Lowest subband of a wire with a stepped section with 500 meV barriers

In this cross-section the outer rectangles reach to infinity. The inner columns are 8, 8 and 5 nm wide, and the inner rows, from the top, 6, 4 and 3 nm high.

  1    2    3    4    5
  6   [7]  [8]  [9]  10
 11  [12]  13  [14]  15
 16  [17] [18] [19]  20
 21   22   23   24   25

Brackets mark the well material, with V = 0 and effective mass m = 0.04. Elsewhere V = 500 meV and m = 0.08. Bound the lowest level E of −∇·c∇ + V in the plane, where c = (38.1/m) meV·nm². Then bound the probabilities of some well-occupied rectangles.

Bounds, including those on probabilities, are rounded outwards (lower ones down, upper ones up). Gaps and the probabilities' ranges come from the printed bounds.

In meV and nm, c = 952.5 in the well and 476.3 outside. Motion along any one column or row costs at least that line's one-dimensional lowest level ε.

line | well widths | ε ≥
column 1, 6, 11, 16, 21 | no well | 500
column 2, 7, 12, 17, 22 | 13 nm | 33
column 3, 8, 13, 18, 23 | 6 nm and 3 nm | 97.8
column 4, 9, 14, 19, 24 | 13 nm | 33
column 5, 10, 15, 20, 25 | no well | 500
row 1, 2, 3, 4, 5 | no well | 500
row 6, 7, 8, 9, 10 | 21 nm | 15.1
row 11, 12, 13, 14, 15 | 8 nm and 5 nm | 67.1
row 16, 17, 18, 19, 20 | 21 nm | 15.1
row 21, 22, 23, 24, 25 | no well | 500

With ε as the potential along the other axis, and the smaller c throughout, the adiabatic bound is E ≥ 65.1 by columns and 55.4 by rows. Hard walls around an 8×13 nm rectangle give E ≤ 952.5×233π²/10816 ≤ 202.6, already a bound state.

Hersch's method gives each shared border its own number p, and adds p∫ψ² over that border to the energy on one side and −p∫ψ² on the other, which changes nothing in total. Each rectangle then separates into intervals with these Robin coefficients at their ends (c∂ψ/∂n + pψ = 0), and E is at least the lowest rectangle's level. The table gives each interval's two coefficients and its ground state, with rounded constants and coordinates measured within the rectangle, and adds up the exact levels, each rounded down.

rectangle | x ends: ground state | y ends: ground state | level ≥
1 | (open, −310): exp(0.651x) | (−320, open): exp(−0.672y) | 500 − 201.8 − 215.1 = 83.1
2 | (310, 15): sin(0.183x + 0.27) | (−455, open): exp(−0.955y) | 500 + 16.0 − 434.7 = 81.3
3 | (−15, 75): sin(0.0895(8−x) + 0.52) | (−445, open): exp(−0.934y) | 500 + 3.8 − 415.9 = 87.9
4 | (−75, 325): sinh(0.0364(5−x) + 0.053) | (−445, open): exp(−0.934y) | 500 − 0.7 − 415.9 = 83.4
5 | (−325, open): exp(−0.682x) | (−305, open): exp(−0.640y) | 500 − 221.8 − 195.4 = 82.8
6 | (open, −455): exp(0.955x) | (−10, 320): sin(0.197(6−y) + 0.28) | 500 − 434.7 + 18.4 = 83.7
7 | (455, 90): sin(0.201x + 0.40) | (25, 455): sin(0.213(6−y) + 0.42) | 38.6 + 43.0 = 81.6
8 | (−90, 100): sinh(0.0915(8−x) + 1.3) | (330, 445): sin(0.306(6−y) + 0.58) | −8.0 + 89.3 = 81.3
9 | (−100, 460): sin(0.123(5−x) + 0.25) | (160, 445): sin(0.268(6−y) + 0.52) | 14.3 + 68.5 = 82.8
10 | (−460, open): exp(−0.966x) | (20, 305): sin(0.233(6−y) + 0.35) | 500 − 444.4 + 25.9 = 81.5
11 | (open, −455): exp(0.955x) | (75, 10): cos(0.196y − 0.68) | 500 − 434.7 + 18.2 = 83.5
12 | (455, 285): sin(0.247x + 0.48) | (150, −25): cos(0.156y − 0.79) | 58.0 + 23.1 = 81.1
13 | (−285, −270): cosh(0.601(8−x) − 1.8) | (−235, −330): cosh(0.717y − 0.84) | 500 − 172.2 − 245.2 = 82.6
14 | (270, 455): cos(0.333x − 0.70) | (185, −160): sinh(0.159y + 1.1) | 105.8 − 24.1 = 81.7
15 | (−455, open): exp(−0.955x) | (130, −20): cos(0.187y − 0.97) | 500 − 434.7 + 16.6 = 81.9
16 | (open, −455): exp(0.955x) | (335, −75): sin(0.214y + 0.29) | 500 − 434.7 + 21.7 = 87.0
17 | (455, 300): sin(0.249x + 0.48) | (460, −150): sin(0.156y + 0.31) | 59.0 + 23.2 = 82.2
18 | (−300, −130): cosh(0.324(8−x) − 0.45) | (430, 235): cos(0.438y − 0.80) | −99.9 + 182.6 = 82.7
19 | (130, 435): sin(0.289(5−x) + 0.56) | (460, −185): sin(0.0435y + 0.090) | 79.7 + 1.8 = 81.5
20 | (−435, open): exp(−0.913x) | (335, −130): sinh(0.185y + 0.27) | 500 − 397.4 − 16.3 = 86.3
21 | (open, −295): exp(0.619x) | (open, −335): exp(0.703y) | 500 − 182.8 − 235.7 = 81.5
22 | (295, 110): sin(0.244x + 0.38) | (open, −460): exp(0.966y) | 500 + 28.3 − 444.4 = 83.9
23 | (−110, 5): cosh(0.240(8−x) + 0.044) | (open, −430): exp(0.903y) | 500 − 27.5 − 388.3 = 84.2
24 | (−5, 290): sin(0.232(5−x) + 0.36) | (open, −460): exp(0.966y) | 500 + 25.6 − 444.4 = 81.2
25 | (−290, open): exp(−0.609x) | (open, −335): exp(0.703y) | 500 − 176.6 − 235.7 = 87.7

Hence E ≥ 81.1, set by rectangle 12. Subdividing tightens this. Each row below uses the optimal p on its grid for the lower bound, and Rayleigh–Ritz with piecewise biquadratic functions for the upper one. Those end in exponential tails.

parts per inner side | per open side | numbers p | lower | upper | gap/upper | time
1 | 1 | 40 | 81.65 | 85.21 | 4.2% | 10 ms
2 | 2 | 180 | 82.62 | 84.49 | 2.2% | 30 ms
4 | 4 | 760 | 83.51 | 84.02 | 0.61% | 90 ms
8 | 8 | 3120 | 83.80 | 83.94 | 0.17% | 0.4 s
16 | 17 | 13284 | 83.891 | 83.924 | 0.039% | 2.5 s

Against 83.924, the adiabatic 65.1 is 22% too low, Hersch's 81.1 is 3.4% too low, and the hard-wall value is 2.41 times as high.

Add a potential ±v where the ground state has probability P. As a trial state it gives E(±v) ≤ E ± vP, so with E ≤ 83.924, Hersch's lower bounds on E(+v) and E(−v) confine P.

place | v | E(+v) ≥ | E(−v) ≥ | proved range of P | best trial state
7 | 5 | 85.665 | 81.867 | 34.8% to 41.2% | 38.1%
12 | 5 | 85.109 | 82.439 | 23.7% to 29.7% | 26.7%
8 | 5 | 84.685 | 82.841 | 15.2% to 21.7% | 18.3%
17 | 5 | 84.167 | 83.428 | 4.8% to 10.0% | 7.4%
the barrier | 5 | 84.074 | 83.538 | 3.0% to 7.8% | 5.4%